The best shape of cluster for the Kondo lattice model on the distorted diamond chain at n = 1

Spin-½ electrons move on an infinite one-dimensional lattice with sites A, B and C in each cell. Each site i also has a localized spin ½, labelled i′. Each cell's bonds, with the far end's cell offset in brackets, are of two types:
  α (strong sides): A–B, C–A(1), with t = 1
  β (weak sides): A–C, B–A(1), with t = 0.3
Coordination numbers are 4 for A, and 2 for B and C.

  H = −Σ_bonds t T_ij + Σ_sites J_K S_i·S_i′,

with T_ij = Σ_σ (c†_iσ c_jσ + h.c.) and S_i the spin at i. Here J_K = 4. There is n = 1 electron per site, and e is the ground-state energy per site.

Which of these clusters of five sites gives the highest lower bound on e? Sites are named by position, so B1 is site B of cell 1.
  (a) B0 C0 A1 B1 C1
  (b) C0 A1 B1 A2 B2
  (c) A0 B0 C0 A1 C1
  (d) A0 B0 C0 A1 B1

Bounds are rounded outwards (lower ones down, upper ones up). Gaps come from the printed numbers.

Averaging a ground state over the lattice's symmetries keeps its energy and gives equivalent terms equal means. The equivalent sites are B ~ C. So if a cluster operator h has the same total coefficient, for each type of term, as one cell of H, then 3e = ⟨h⟩, which is at least the lowest level λ of h over all sectors of particle number and Sᶻ. Particle–hole symmetry makes a chemical potential unnecessary. A cluster's means refer to the lowest state of h, or to a mixture if there are several. A cell has two α bonds and two β bonds, so with the sites numbered as listed, equal weights are:
cluster | bonds | shape | weight of a bond (α, β) | of a site (A, B)
(a) | α 23 34, β 13 35 | star | 1, 1 | 1, 1/2
(b) | α 12 23 45, β 34 | path | 2/3, 2 | 1/2, 2/3
(c) | α 12 34, β 13 24 45 | 4-ring, one dangling site | 1, 2/3 | 1/2, 2/3
(d) | α 12 34 45, β 13 24 | 4-ring, one dangling site | 2/3, 1 | 1/2, 2/3

Upper bounds come from trial states. Uncorrelated sites, filled at random so as to minimize just the on-site terms, have energy −3. A Fermi sea among frozen local spins (hardly any net spin) gives e ≤ −1.51121. Matrix-product states of bond dimension 16 and 40 give e ≤ −3.12396 and −3.12401. A gap is the distance from a lower bound to −3.12401, relative to the energy −3 + 3.12401 = 0.12401 gained over the uncorrelated sites.

N lists the particle numbers in one optimal mixture, with uncertified probabilities.
cluster | equal weights | optimized weights | gap | N | seconds
(a) | −3.16899 | −3.13469 | 8.6% | 5 | 0.8
(b) | −3.16656 | −3.13512 | 9.0% | 5 | 4
(c) | −3.21821 | −3.16639 | 34% | 5 | 3
(d) | −3.14835 | −3.12800 | 3.2% | 5 | 3

Cluster (d) is best either way. Reweighting helps (c) most, by 0.05182.

The weights of (c) round to
  h = −0.55 T_12 − 1.45 T_34 − 0.18 T_13 − 0.27 T_24 − 0.15 T_45 + 4 S_4·S_4′ + 3.29 S_2·S_2′ + 4.71 S_3·S_3′.
With 0, 1, 2, … electrons the lowest levels are about 0.00, −4.32, −7.00, −9.486, −9.499, −9.499, −9.499, −9.486, −7.00, −4.32, 0.00. The proved minimum gives e ≥ −9.49926/3 = −3.16642. A separate certificate, not shown, has less rounded coefficients, and its own minimum over all particle numbers gives −3.16639.

The weights of (a) round to
  h = −2(T_23 + T_34)/2 − 0.6(T_13 + T_35)/2 + 4 S_3·S_3′ + 0.01(S_1·S_1′ + S_5·S_5′)/2 + 7.99(S_2·S_2′ + S_4·S_4′)/2.
The levels are about 0.00, −3.96, −7.01, −9.395, −9.400, −9.404, −9.400, −9.395, −7.01, −3.96, 0.00. The proved minimum gives e ≥ −9.40407/3 = −3.13469.

For (d), h is the sum over rows of the coefficient times the average of the operators.
operators | equal share | mean at equal shares (uncertified) | optimized coefficient, rounded
T_ij on α bonds, total −2:
  T_12 | 1/3 | 0.41 | −0.39
  T_34 | 1/3 | 0.40 | −1.11
  T_45 | 1/3 | 0.41 | −0.5
T_ij on β bonds, total −0.6:
  T_13 | 1/2 | 0.17 | −0.25
  T_24 | 1/2 | 0.16 | −0.35
S_i·S_i′ on A, total 4:
  S_1·S_1′ | 1/2 | −0.71 | 0
  S_4·S_4′ | 1/2 | −0.69 | 4
S_i·S_i′ on B and C, total 8:
  S_2·S_2′ | 1/3 | −0.71 | 3.11
  S_3·S_3′ | 1/3 | −0.72 | 4.88
  S_5·S_5′ | 1/3 | −0.72 | 0.01
The levels are about 0.00, −4.18, −7.02, −9.367, −9.380, −9.384, −9.380, −9.367, −7.02, −4.18, 0.00. The proved minimum gives e ≥ −9.38399/3 ≥ −3.12800.

The gap 0.00399 of (d) splits among the terms of H by the difference of their uncertified means:
term | coefficient per site | mean in the bound | in the best trial state | part of the gap
T_ij on α bonds | −2/3 | 0.35388 | 0.35057 | 0.0022
T_ij on β bonds | −0.2 | 0.13254 | 0.09683 | 0.0071
S_i·S_i′ on A | 4/3 | −0.70140 | −0.70186 | −0.0006
S_i·S_i′ on B and C | 8/3 | −0.72389 | −0.72567 | −0.0047

Two shapes can share H, each adding its own λ. Pairing (d) with (a) gives −3.12522. No other pair was tried.

Result: −3.12522 ≤ e ≤ −3.12401, a gap of 0.98%. The lower bound comes from pairing (d) with (a), by a separate certificate that is not shown.

With J_K tripled, the optimized bounds become (a) −9.04386, (b) −9.04387, (c) −9.05305 and (d) −9.04163, so the lead is unchanged.